Two bosons and an impurity in a one-dimensional trap

Two identical bosons A of mass 1 and an atom B of mass 1 move on a continuous line, each in a harmonic trap with ħ = ω = 1. Pairs repel by gδ(x − x′), with g(AA) = 5 and g(AB) = 0.5. E is the second level of odd parity of the internal motion, without the centre of mass's ½.

Bounds are rounded outwards (lower ones down, upper ones up). Gaps come from the printed numbers.

In mass-scaled coordinates this is a plane oscillator, where a pair of reduced mass μ makes a δ line of strength γ = g√μ: 5√(1/2) = 3.5355 for AA and 0.5√(1/2) = 0.35355 for AB. Each ordering fills a wedge of angle φ, with cos²φ = (1/2) × (1/2)/1² = 1/4 (60.00°) for AAB and cos²φ = (1/2) × (1/2)/1² = 1/4 (60.00°) for ABA. Free levels are 2, 4, 4, 6, 6, 6, 8, 8, …, and hard cores on all three pairs give 3 + 180°/60.00° in AAB, so 4 ≤ E ≤ 6.

In the free states with (3, 0) and (1, 2) quanta along and across AA, √π V = 3.5355 × [[1, 0], [0, 1/2]] + 2 × 0.35355 × [[29/128, −0.1218], [−0.1218, 79/128]] ≈ [[3.696, −0.086], [−0.086, 2.204]], with eigenvalues 2.199 and 3.701, so first order estimates 4 + 2.199/√π = 5.241.

Weinstein weakens each line by letting it act on only n Hermite modes. With G their free resolvent, each negative eigenvalue of 1/γ + G(ε) is a level lifted above ε. Take ε = 4.08 and the mode x exp(−x²/2), which leaves 2.58 for the motion across. On one line G = Γ(−1.04)/2Γ(−0.54) = −3.4546. Between lines whose directions differ by θ, √π G = Σⱼ C(2j, j) 4⁻ʲ cos²ʲ⁻¹θ (cos²θ − 2j sin²θ)/(2j + 2 − ε):
AA and AB, θ = 60.00°: √(1/4) × [−1/2.08 + (5/8)/0.08 − (33/128)/1.92 − (85/1024)/3.92 − 0.0246/5.92 + …], so the whole series gives G = 2.0229
AB and the other AB, θ = 180° − 60.00°: −√(1/4) × [−1/2.08 + (5/8)/0.08 − (33/128)/1.92 − (85/1024)/3.92 − 0.0246/5.92 + …], so G = −2.0229.
On AA and the normalized sum of the AB modes (whose coupling to AA gains √2), 1/γ + G = [[0.2828 − 3.4546, 2.8608], [2.8608, 2.8284 − 3.4546 − 2.0229]], with eigenvalues −5.78 and −0.038. Of three free levels under 4.08, one can stay, so E ≥ 4.08. At 4.13, [[−1.805, 1.665], [1.665, −0.437]] lifts one of three, too few.

Rayleigh–Ritz with polynomials in each wedge's polar coordinates gives upper bounds. Gaps are relative to the shift from 4, about 0.805.
n | trial functions | lower | upper | gap | time
1 | hard cores | 4.08 | 6.00 | 239% | 80 ms
2 | 12 | 4.79 | 5.18 | 48% | 80 ms
4 | 40 | 4.80484 | 4.80545 | 0.076% | 0.097 s
8 | 84 | 4.805363 | 4.805427 | 0.0080% | 0.13 s
16 | 180 | 4.8054173 | 4.8054262 | 0.0011% | 0.24 s
32 | 288 | 4.8054247 | 4.8054262 | 0.00019% | 0.59 s
So 4.8054247 ≤ E ≤ 4.8054262. Eight modes give 4.067 without AA (whose trial ⟨V⟩ is 0.291) and 4.607 without AB (whose trial ⟨V⟩ is 0.154).

The same methods enclose the other low levels of this symmetry.
level | free | bounds (lower at n = 8) | all cores hard
lowest | 2 | [2.883436, 2.883457] | 1 + 180°/60.00° ≈ 4.000 in AAB
third | 4 | [4.859166, 4.859176] | 1 + 360°/60.00° ≈ 7.000 in AAB
fourth | 6 | [6.604484, 6.604485] | 1 + 360°/60.00° ≈ 7.000 in ABA
fifth | 6 | [6.74854, 6.74870] | 5 + 180°/60.00° ≈ 8.000 in AAB
sixth | 6 | [6.833119, 6.833140] | 3 + 360°/60.00° ≈ 9.000 in AAB

Scaling all couplings:
g(AA), g(AB) | lower at n = 16 | upper
0.5, 0.05 | 4.1207064 | 4.1207065
2.5, 0.25 | 4.5084946 | 4.5084964
10, 1 | 5.079909 | 5.079931
50, 5 | 5.656927 | 5.656978